A massless particle in an algebraic well: local-energy bounds for a nonlocal operator

In the continuum in three dimensions (ħ = c = 1), H = |p| + V(r), where |p| = √(−∇²) and V = −20/(1 + r²)^(3/2). Bound the lowest level E for ℓ = 0, ℓ = 1 and ℓ = 3. Gaps are relative to the binding energy.

Bounds are rounded outwards (lower ones down, upper ones up). Gaps come from the printed numbers.

Dividing out r^ℓ turns each sector into the radial problem in D = 3 + 2ℓ dimensions. The kernel of |p| is negative off the diagonal, so Barta's inequality survives: E ≥ inf L, with L = V + (|p|ψ)/ψ, for any positive ψ. Take ψ = z^h Q(z), with z = a²/(a² + r²), h = (D + 1)/2 and a polynomial Q. Since z^h is the Poisson kernel, |p| acts on it by a derivative in a, and further derivatives give |p|z^(h+j) = z^h Tⱼ(z)/a, with T₀ = 2hz − 1 and Tⱼ₊₁ = Tⱼ + [Tⱼ/2 − (1 − z)(hTⱼ + zTⱼ′)]/(h + j). For each number of terms, a is chosen anew and linear programs choose Q, which is rounded to integers, and interval arithmetic proves each infimum. The tables show L at a few radii, the Ritz upper bound from the same functions, and the gap between the two bounds.

For ℓ = 0, D = 3, and the recursion starts with T₀ = −1 + 4z, T₁ = −1/4 − 2z + 6z², T₂ = −1/8 − z/2 − 3z² + 8z³ and T₃ = −5/64 − z/4 − 3z²/4 − 4z³ + 10z⁴.
- a = 0.4 and Q = 1 give L = V + (−5 + 20z)/2 ≥ −13.69, tightest at r ≈ 0.32. This ψ has ⟨|p|⟩ = 15/4 and ⟨V⟩ ≈ −16.7577.
- a = 0.5 and Q = 1 + 4z give L = V + (−4 − 8z + 48z²)/Q ≥ −13.51, tightest at r ≈ 0.32.
- a = 0.6 and Q = 1 + 6z + 20z² give L = V + (−25 − 90z − 120z² + 800z³)/(3Q) ≥ −13.36, tightest at r ≈ 0.31.
- a = 0.6 and Q = 37 − 213z + 852z² − 333z³ give L = V + (−20555 + 74000z − 1146960z² + 2607360z³ − 1065600z⁴)/(192Q) ≥ −13.1942, tightest at r ≈ 0 and 0.35.
- a = 0.8 and Q = 79 − 559z + 2583z² − 4204z³ + 4784z⁴ − 60z⁵ give L ≥ −13.18736, tightest at r ≈ 0.23.
terms | L(0.06) | L(0.15) | L(0.3) | L(0.8) | L(1.5) | lower | upper | gap | lower bound's time
1 | −12.61 | −13.08 | −13.67 | −10.02 | −5.25 | −13.69 | −13.007 | 5.2% | 10 ms
2 | −12.86 | −13.12 | −13.50 | −10.68 | −6.50 | −13.51 | −13.172 | 2.6% | 0.2 s
3 | −13.05 | −13.17 | −13.35 | −11.59 | −9.09 | −13.36 | −13.183 | 1.3% | 0.2 s
4 | −13.1916 | −13.1866 | −13.1927 | −13.1845 | −9.25 | −13.1942 | −13.18651 | 0.058% | 0.3 s
6 | −13.18612 | −13.18698 | −13.18712 | −13.17692 | −12.381 | −13.18736 | −13.186645 | 0.0054% | 0.4 s
With up to eight terms Ritz reaches −13.186646, which leaves a gap of 0.0054% of the binding energy, itself about 13.2.

For ℓ = 1, D = 5, and the recursion starts with T₀ = −1 + 6z, T₁ = −1/6 − 2z + 8z², T₂ = −1/16 − 3z/8 − 3z² + 10z³ and T₃ = −1/32 − 3z/20 − 3z²/5 − 4z³ + 12z⁴.
- a = 0.5 and Q = 1 give L = V + (−2 + 12z) ≥ −10.77, tightest at r ≈ 0.33. This ψ has ⟨|p|⟩ = 5 and ⟨V⟩ ≈ −15.109.
- a = 0.6 and Q = 1 + 18z give L = V + (−20 − 150z + 720z²)/(3Q) ≥ −10.64, tightest at r ≈ 0.30.
- a = 0.5 and Q = 1 + 20z − 12z² give L = V + (−43 − 354z + 2352z² − 1440z³)/(6Q) ≥ −10.49, tightest at r ≈ 0.40.
- a = 0.6 and Q = 1 − 4z + 69z² − 37z³ give L = V + (−1675 − 3036z − 104064z² + 402240z³ − 213120z⁴)/(288Q) ≥ −10.381, tightest at r ≈ 0 and 0.43.
- a = 0.8 and Q = 165 − 1385z + 6514z² − 12054z³ + 16213z⁴ − 3386z⁵ give L ≥ −10.3392, tightest at r ≈ 0.29 and 0.55.
terms | L(0.08) | L(0.2) | L(0.4) | L(1) | L(2) | lower | upper | gap | lower bound's time
1 | −10.11 | −10.51 | −10.69 | −6.67 | −3.08 | −10.77 | −10.109 | 6.4% | 9 ms
2 | −10.40 | −10.56 | −10.53 | −7.61 | −5.47 | −10.64 | −10.331 | 3.0% | 0.2 s
3 | −10.41 | −10.33 | −10.49 | −8.22 | −6.16 | −10.49 | −10.337 | 1.5% | 0.2 s
4 | −10.360 | −10.320 | −10.376 | −9.920 | −9.29 | −10.381 | −10.3387 | 0.41% | 0.3 s
6 | −10.33767 | −10.33884 | −10.33902 | −10.33702 | −6.29 | −10.3392 | −10.338772 | 0.0042% | 0.4 s
With up to eight terms Ritz reaches −10.338772, which leaves a gap of 0.0042% of the binding energy, itself about 10.3.

For ℓ = 3, D = 9, and the recursion starts with T₀ = −1 + 10z, T₁ = −1/10 − 2z + 12z², T₂ = −1/40 − z/4 − 3z² + 14z³ and T₃ = −1/112 − z/14 − 3z²/7 − 4z³ + 16z⁴.
- a = 0.6 and Q = 1 give L = V + (−5 + 50z)/3 ≥ −6.17, tightest at r ≈ 0.45. This ψ has ⟨|p|⟩ = 15/2 and ⟨V⟩ ≈ −13.2947.
- a = 0.5 and Q = 13 − 9z give L = V + (−121 + 1480z − 1080z²)/(5Q) ≥ −6.12, tightest at r ≈ 0.54.
- a = 0.8 and Q = 12 − 51z + 79z² give L = V + (−355 + 8090z − 33960z² + 44240z³)/(32Q) ≥ −5.931, tightest at r ≈ 0.15 and 0.69.
- a = 0.8 and Q = 11 − 48z + 89z² + 106z³ give L = V + (−1312 + 24665z − 124380z² + 115080z³ + 237440z⁴)/(112Q) ≥ −5.8929, tightest at r ≈ 0.45.
- a = 0.8 and Q = 11 + 188z − 287z² + 2807z³ + 1509z⁴ − 1140z⁵ give L ≥ −5.88509, tightest at r ≈ 0 and 0.49.
terms | L(0.1) | L(0.3) | L(0.6) | L(1.2) | L(3) | lower | upper | gap | lower bound's time
1 | −5.15 | −5.91 | −5.94 | −3.58 | −1.66 | −6.17 | −5.794 | 6.4% | 10 ms
2 | −5.73 | −5.56 | −6.08 | −3.97 | −1.91 | −6.12 | −5.857 | 4.5% | 0.2 s
3 | −5.927 | −5.919 | −5.917 | −3.532 | −0.474 | −5.931 | −5.8823 | 0.83% | 0.2 s
4 | −5.8032 | −5.8730 | −5.8858 | −5.268 | −0.832 | −5.8929 | −5.88416 | 0.15% | 0.3 s
6 | −5.88398 | −5.88302 | −5.88450 | −5.8071 | −4.720 | −5.88509 | −5.884201 | 0.015% | 0.4 s
With up to eight terms Ritz reaches −5.884201, which leaves a gap of 0.015% of the binding energy, itself about 5.89.

The step from ℓ = 0 to ℓ = 1 is between 2.8474 and 2.8486.